Four estimates tested against bounds for the Ising model in a tilted field on two triangles that share a side

The bonds ⟨ij⟩ are 1–2, 1–3, 2–3, 2–4, 3–4. With Pauli matrices, H = Σ J ZᵢZⱼ − Σ h Xᵢ − Σ b Zᵢ. On which side of the lowest eigenvalue E₀ do the usual estimates from three moments of a state φ fall?
  (a) J = −3; h = 3; b = 1; φ is spread over all configurations
  (b) J = −1; h = 1 on sites 1, 4 and 4 elsewhere; b = 1; φ is spread over all configurations

Bounds are rounded outwards (lower ones down, upper ones up), while estimates and Ritz values are rounded to the nearest. Percentages come from the rounded numbers as printed.

(a) No off-diagonal element is positive, so by Perron–Frobenius some ground state is nonnegative and has every symmetry. Up to the site permutations (1 4) and (2 3), the amplitudes (with their weights) are ψ₁ on ↑↑↑↑ (1), ψ₂ on ↓↑↑↑ (2), ψ₃ on ↑↓↑↑ (2), ψ₄ on ↓↓↑↑ (4), ψ₅ on ↓↑↑↓ (1), ψ₆ on ↑↓↓↑ (1), ψ₇ on ↓↓↓↑ (2), ψ₈ on ↓↓↑↓ (2), ψ₉ on ↓↓↓↓ (1). The weight w counts the configurations that share an amplitude. H is symmetric for the squared norm Σ wψ², and ⟨H⟩ = Σ wψ(Hψ)/Σ wψ². On the amplitudes, H acts as
  (Hψ)₁ = −19ψ₁ − 6ψ₂ − 6ψ₃
  (Hψ)₂ = −3ψ₁ − 5ψ₂ − 6ψ₄ − 3ψ₅
  (Hψ)₃ = −3ψ₁ + ψ₃ − 6ψ₄ − 3ψ₆
  (Hψ)₄ = −3ψ₂ − 3ψ₃ + 3ψ₄ − 3ψ₇ − 3ψ₈
  (Hψ)₅ = −6ψ₂ + 9ψ₅ − 6ψ₈
  (Hψ)₆ = −6ψ₃ + 9ψ₆ − 6ψ₇
  (Hψ)₇ = −6ψ₄ − 3ψ₆ − ψ₇ − 3ψ₉
  (Hψ)₈ = −6ψ₄ − 3ψ₅ + 5ψ₈ − 3ψ₉
  (Hψ)₉ = −6ψ₇ − 6ψ₈ − 11ψ₉

φ = (1, 1, 1, 1, 1, 1, 1, 1, 1) has Hφ = (−31, −17, −11, −9, −3, −3, −13, −7, −23) and H²φ = (757, 241, 145, 117, 117, 117, 145, 97, 373). Its means of H, H² and H³ are −192/16, 3088/16, −53472/16, so its energy is η = −12, with variance σ² = 49 and third central moment κ = 150. In the span of φ and Hφ, the Ritz values are η + y ± √(y² + σ²) with y = κ/(2σ²), here −513/49 ± √(5625/2401 + 49) ≈ −17.635, −3.304, and φ's squared overlap with the lower state is p = [1 + y/√(y² + σ²)]/2 ≈ 0.607.

For any positive ψ, the lowest level is a weighted average of the entry-by-entry ratios Hψ/ψ, as the overlap of ψ with that nonnegative ground state shows. So the least ratio is a lower bound (Barta), while ⟨H⟩ is an upper bound. ψ = (50, 11, 8, 3, 3, 2, 2, 2, 3) gives Hψ = (−1064, −232, −166, −60, −51, −42, −35, −26, −57), with ratios of about −21.28, −21.09, −20.75, −20, −17, −21, −17.5, −13, −19. The least gives E₀ ≥ −21.28, and ⟨H⟩ = (−53200 − 5104 − 2656 − 720 − 153 − 84 − 140 − 104 − 171)/(2500 + 242 + 128 + 36 + 9 + 4 + 8 + 8 + 9) ≤ −21.1725.

Hence −21.28 ≤ E₀ ≤ −21.1725, a gap of 4.9% of the trial energy's depth below the best unsymmetrized configuration (at −19). Numerically (uncertified) E₀ ≈ −21.1978, so the lower bound has 76% of the slack.

Set against that enclosure, the estimates from φ (with the Ritz values and p unrounded) are
  Weinstein, η − σ: −19.000, above E₀
  Temple, η − σ²/(β − η) with the upper Ritz value for β: −17.635, above E₀
  Davidson, which multiplies the lower Ritz value's gain on η by 2 − p: −19.850, above E₀
  connected moments, η − σ⁴/κ: −28.007, below E₀
Temple's formula has returned the lower Ritz value, an upper bound: it needs a β that is at most the second level. Weinstein's interval η ± σ always holds some level, but here not the lowest.

(b) Now
  (Hψ)₁ = −9ψ₁ − 2ψ₂ − 8ψ₃
  (Hψ)₂ = −ψ₁ − 3ψ₂ − 8ψ₄ − ψ₅
  (Hψ)₃ = −4ψ₁ − ψ₃ − 2ψ₄ − 4ψ₆
  (Hψ)₄ = −4ψ₂ − ψ₃ + ψ₄ − 4ψ₇ − ψ₈
  (Hψ)₅ = −2ψ₂ + 3ψ₅ − 8ψ₈
  (Hψ)₆ = −8ψ₃ + 3ψ₆ − 2ψ₇
  (Hψ)₇ = −8ψ₄ − ψ₆ + ψ₇ − ψ₉
  (Hψ)₈ = −2ψ₄ − 4ψ₅ + 3ψ₈ − 4ψ₉
  (Hψ)₉ = −2ψ₇ − 8ψ₈ − ψ₉

φ = (1, 1, 1, 1, 1, 1, 1, 1, 1) has Hφ = (−19, −13, −11, −9, −7, −7, −9, −7, −11) and H²φ = (285, 137, 133, 97, 61, 85, 81, 69, 85). Its means of H, H² and H³ are −160/16, 1744/16, −19776/16, so η = −10, with σ² = 9 and κ = 34. The Ritz values are −73/9 ± √(289/81 + 9) ≈ −11.656, −4.566, and p ≈ 0.766.

ψ = (50, 11, 22, 7, 3, 12, 6, 3, 4) gives Hψ = (−648, −142, −284, −86, −37, −152, −66, −33, −40), with ratios of about −12.96, −12.91, −12.91, −12.29, −12.33, −12.67, −11, −11, −10. The least gives E₀ ≥ −12.96, and ⟨H⟩ = (−32400 − 3124 − 12496 − 2408 − 111 − 1824 − 792 − 198 − 160)/(2500 + 242 + 968 + 196 + 9 + 144 + 72 + 18 + 16) ≤ −12.8482.

Hence −12.96 ≤ E₀ ≤ −12.8482, a gap of 2.9% of the trial energy's depth below the best unsymmetrized configuration (at −9). Numerically E₀ ≈ −12.8714, so the lower bound has 79% of the slack.

Set against that enclosure, the estimates from φ (with the Ritz values and p unrounded) are
  Weinstein: −13.000, below E₀
  Temple: −11.656, above E₀
  Davidson: −12.043, above E₀
  connected moments: −12.382, above E₀